Barta's bound for the XXZ model on a polyhedron of 24 triangles and 4 quadrilaterals

For 18 spins 1/2, H = Σ (−SᵢˣSⱼˣ − SᵢʸSⱼʸ + 0.5 SᵢᶻSⱼᶻ) over 44 bonds: the path 1–2–…–18, 1–3, 1–4, 2–4, 2–9, 2–13, 3–8, 3–9, 4–6, 4–7, 5–7, 6–13, 6–14, 7–14, 8–10, 8–14, 8–15, 9–12, 9–13, 10–12, 10–16, 11–16, 12–16, 13–18, 14–18, 15–17, 15–18, 16–18. Bound the lowest energy E with total Sᶻ = 0, and the step from E to the lowest energy with Sᶻ = 1.

Bounds are rounded outwards (lower ones down, upper ones up) unless marked “about”, and the stars' minima are rounded down. Errors and the step's range come from the printed bounds.

Every exchange element is −1/2, though the graph has odd loops, so E ≥ min Hψ/ψ for any ψ > 0 on the 48,620 configurations with 9 spins down. If a counts antiparallel bonds, ψ = 1 has Hψ/ψ = 5.5 − 0.75a. As a is at most 31 and averages 44×2×9×9/(18×17) = 396/17, −17.75 ≤ E ≤ −11.970.

Take ψ = tᵃ with t = 1.15. Exchanging an antiparallel bond's spins adds −½t^(the change in a) to the diagonal energy. The worst configuration at 12 of the 21 values of a:
a | configurations | down spins of the worst | Hψ/ψ
31 | 8 | {1,4,5,8,9,11,13,14,16} | −2.25 − ½(5t⁻¹ + 6t⁻² + 18t⁻³ + 2t⁻⁵) ≥ −13.108
29 | 440 | {1,5,6,8,9,11,13,15,16} | −1.75 − ½(2t + 4 + 11t⁻¹ + 6t⁻² + 6t⁻³) ≥ −13.924
27 | 3888 | {1,5,6,8,9,10,13,15,16} | −1.25 − ½(t² + 6t + 6 + 9t⁻¹ + 3t⁻² + 2t⁻³) ≥ −14.067
25 | 6648 | {1,4,6,8,10,12,14,15,16} | −0.75 − ½(t³ + 5t² + 8t + 3 + 5t⁻¹ + 2t⁻² + t⁻³) ≥ −14.176
24 | 6280 | {1,6…10,12,13,17} | −0.5 − ½(6t³ + 2t² + 4t + 6 + 4t⁻¹ + 2t⁻²) ≥ −14.181
23 | 6104 | {2,3,4,7,8,11,14,15,16} | −0.25 − ½(2t⁴ + 3t³ + 5t² + 6t + 2 + 4t⁻¹ + t⁻²) ≥ −14.154
21 | 3824 | {2,3,4,5,8,9,10,15,16} | 0.25 − ½(2t⁶ + t⁵ + 4t³ + 5t² + 2t + 3 + 4t⁻¹) ≥ −13.806
19 | 2152 | {1,6…10,12,13,14} | 0.75 − ½(6t⁵ + 6t³ + 4t² + t⁻¹ + 2t⁻²) ≥ −13.683
17 | 872 | {2,6…10,12,13,14} | 1.25 − ½(t⁷ + 6t⁵ + 3t³ + 5t² + t + 1) ≥ −12.777
15 | 192 | {5…10,12,13,14} | 1.75 − ½(12t⁵ + t³ + 2t²) ≥ −12.402
13 | 72 | {1…5,9,10,11,12} | 2.25 − ½(4t⁵ + 2t⁴ + 5t³ + 2t²) ≥ −8.647
10 | 8 | {1…9} | 3 − ½(4t⁵ + 4t³ + 2t²) ≥ −5.387
The other values of a give at least −14.156, so E ≥ −14.181. Raising t worsens the row a = 24, and lowering it a = 27. Numerically, those values of a hold 11% and 21% of the true state's weight.

For comparison, a star of d bonds with Sᶻ = m has its lowest level at −Δ/4 − ½√((d+1)²/4 + (Δ² − 1)m²) if |m| ≤ (d − 1)/2, where Δ = 0.5 is the zz coupling. Its polarized states, at Δd/4, lie higher. H is half the sum of the stars of 3, 5 and 6 bonds around every site, with the minima −0.125 − 4/4, −0.125 − 6/4 and −0.125 − ½√(3.5² − 0.75×0.5²), so E ≥ ½(−4×1.125 − 8×1.625 − 6×1.862) = −14.336.

The eigenvector certifies −13.11958 ≤ E ≤ −13.11957. Barta's and Rayleigh's bounds, each optimized, with parameters counted after symmetry and errors relative to that upper end:
  tᵃ (1 parameter, 0.2 s): −14.166 (8.0%) and −12.985 (1.0%)
  a factor per bond (7 parameters, 0.3 s): −13.914 (6.1%) and −13.071 (0.37%)
  + pairs at distance 2 (21 parameters, 0.8 s): −13.482 (2.8%) and −13.1153 (0.033%)
  + all pairs (26 parameters, 1 s): −13.410 (2.2%) and −13.1166 (0.023%)
Rayleigh's best t is about 1.198, and at its unrounded value Barta's bound is about −15.8.

With 8 spins down, such functions give [−13.209, −12.8985]. So by them alone the step lies between −13.209 + 13.1166 = −0.0924 and −12.8985 + 13.41 = 0.5115, which doesn't even show its sign. That sector's eigenvector certifies [−12.90134, −12.90133], and the two eigenvectors narrow the difference to [0.21823, 0.21825].